Squares of differential operators for a quartic dispersion

(a) On the line, with p = −i d/dx, let H = p⁴ + (1/2)px²p − p² + 3x⁴. Enclose E₀, the infimum of ⟨H⟩.
(b) As in (a), with H = p⁴ + 3px²p − p² + 3x⁴.
(c) As in (a), with H = p⁴ + 4px²p − p² + 3x⁴.

Bounds are rounded outwards (lower ones down, upper ones up). Gaps and percentages come from the rounded numbers as printed.

(a) H is real, so take ψ real. Products are reduced by parts: ∫fψψ′ = −½∫f′ψ², ∫fψ′ψ″ = −½∫f′ψ′² and ∫fψψ″ = ∫(½f″ψ² − fψ′²).

The squares
  ‖ψ″ − (1/4)x²ψ + ψ‖² = ⟨p⁴ + (1/2)px²p − 2p² + (1/16)x⁴ − (1/2)x² + 1/2⟩
  (47/16)‖x²ψ − (12/47)ψ‖² = ⟨(47/16)x⁴ − (3/2)x² + 9/47⟩
  ‖ψ′ + (7/5)xψ‖² = ⟨p² + (49/25)x² − 7/5⟩
  (1/25)‖xψ‖² = ⟨(1/25)x²⟩
add up to ⟨H − 333/470⟩, so E₀ ≥ 333/470 > 0.708.

Mixing xψ′ into the squares does better:
  ‖ψ″ + (69/40)x²ψ + (79/40)xψ′ + (9/8)ψ‖² = ⟨p⁴ + (721/1600)px²p − (169/40)p² + (4761/1600)x⁴ − (10143/1600)x² + 399/160⟩
  (39/1600)‖x²ψ + (29/39)xψ′ − (25/39)ψ‖² = ⟨(841/62400)px²p + (39/1600)x⁴ − (137/1600)x² + 9/416⟩
  (7/195)‖xψ′ − (2/7)ψ‖² = ⟨(7/195)px²p + 6/455⟩
  (129/40)‖ψ′ + (182/129)xψ‖² = ⟨(129/40)p² + (8281/1290)x² − 91/20⟩
  (29/5160)‖xψ‖² = ⟨(29/5160)x²⟩
These add up to ⟨H − 283/140⟩, so E₀ ≥ 283/140 > 2.021.

The state e^(−3x²/4) has ⟨p⁴⟩ = 27/16, ⟨px²p⟩ = 3/4, ⟨p²⟩ = 3/4 and ⟨x⁴⟩ = 1/3, so E₀ ≤ 27/16 + 3/8 − 3/4 + 1 = 37/16 < 2.313.

The state (1 − x²/6)e^(−x²/2) has ⟨p⁴⟩ = 235/164, ⟨px²p⟩ = 131/164, ⟨p²⟩ = 175/246 and ⟨x⁴⟩ = 59/164, so E₀ ≤ 235/164 + 131/328 − 175/246 + 177/164 = 2165/984 < 2.201.

So 2.021 ≤ E₀ ≤ 2.201, a gap of 8.3% of the height above the least value of H's Weyl symbol (2.16). Numerically (uncertified) E₀ ≈ 2.1599. On the same scale the lower bounds 0.708 and 2.021 miss it by 67% and 6.4%, and the upper bounds 2.313 and 2.201 by 7.1% and 1.9%.

(b) The squares
  ‖ψ″ − (3/2)x²ψ + (4/3)ψ‖² = ⟨p⁴ + 3px²p − (8/3)p² + (9/4)x⁴ − 4x² − 11/9⟩
  (3/4)‖x²ψ − (2/9)ψ‖² = ⟨(3/4)x⁴ − (1/3)x² + 1/27⟩
  (5/3)‖ψ′ + (8/5)xψ‖² = ⟨(5/3)p² + (64/15)x² − 8/3⟩
  (1/15)‖xψ‖² = ⟨(1/15)x²⟩
add up to ⟨H − 104/27⟩, so E₀ ≥ 104/27 > 3.851.

Mixing xψ′ into the squares does better:
  ‖ψ″ + (173/100)x²ψ + (127/50)xψ′ + (34/25)ψ‖² = ⟨p⁴ + (7479/2500)px²p − (263/50)p² + (29929/10000)x⁴ − (8477/1000)x² + 2319/1250⟩
  (71/10000)‖x²ψ + (58/71)xψ′ − (28/71)ψ‖² = ⟨(841/177500)px²p + (71/10000)x⁴ − (23/1000)x² + 301/88750⟩
  (13/3550)‖xψ′ + (28/13)ψ‖² = ⟨(13/3550)px²p + 42/4615⟩
  (213/50)‖ψ′ + (601/426)xψ‖² = ⟨(213/50)p² + (361201/42600)x² − 601/100⟩
  (899/42600)‖xψ‖² = ⟨(899/42600)x²⟩
These add up to ⟨H − 1077/260⟩, so E₀ ≥ 1077/260 > 4.142.

The state e^(−3x²/4) has ⟨p⁴⟩ = 27/16, ⟨px²p⟩ = 3/4, ⟨p²⟩ = 3/4 and ⟨x⁴⟩ = 1/3, so E₀ ≤ 27/16 + 9/4 − 3/4 + 1 = 67/16 < 4.188.

So 4.142 ≤ E₀ ≤ 4.188, a gap of 1.6% of the height above the least value of H's Weyl symbol (2.91). Numerically (uncertified) E₀ ≈ 4.1649. On the same scale the lower bounds 3.851 and 4.142 miss it by 11% and 0.79%, and the upper by 0.79%.

(c) The squares
  ‖ψ″ − (43/25)x²ψ + (34/25)ψ‖² = ⟨p⁴ + (86/25)px²p − (68/25)p² + (1849/625)x⁴ − (2924/625)x² − 994/625⟩
  (26/625)‖x²ψ − (1/2)ψ‖² = ⟨(26/625)x⁴ − (26/625)x² + 13/1250⟩
  (14/25)‖xψ′‖² = ⟨(14/25)px²p⟩
  (43/25)‖ψ′ + (71/43)xψ‖² = ⟨(43/25)p² + (5041/1075)x² − 71/25⟩
  (33/1075)‖xψ‖² = ⟨(33/1075)x²⟩
add up to ⟨H − 221/50⟩, so E₀ ≥ 221/50 = 4.42.

Mixing xψ′ into the squares does better:
  ‖ψ″ + (5/3)x²ψ + (8/3)xψ′ + (4/3)ψ‖² = ⟨p⁴ + (34/9)px²p − (16/3)p² + (25/9)x⁴ − (80/9)x² + 14/9⟩
  (2/9)‖x²ψ + xψ′ + (1/2)ψ‖² = ⟨(2/9)px²p + (2/9)x⁴ − (4/9)x² − 1/18⟩
  (13/3)‖ψ′ + (19/13)xψ‖² = ⟨(13/3)p² + (361/39)x² − 19/3⟩
  (1/13)‖xψ‖² = ⟨(1/13)x²⟩
These add up to ⟨H − 29/6⟩, so E₀ ≥ 29/6 > 4.833.

The state e^(−3x²/4) has ⟨p⁴⟩ = 27/16, ⟨px²p⟩ = 3/4, ⟨p²⟩ = 3/4 and ⟨x⁴⟩ = 1/3, so E₀ ≤ 27/16 + 3 − 3/4 + 1 = 79/16 < 4.938.

So 4.833 ≤ E₀ ≤ 4.938, a gap of 3.3% of the height above the least value of H's Weyl symbol (3.17). Numerically (uncertified) E₀ ≈ 4.9150. On the same scale the lower bounds 4.420 and 4.833 miss it by 16% and 2.6%, and the upper by 0.73%.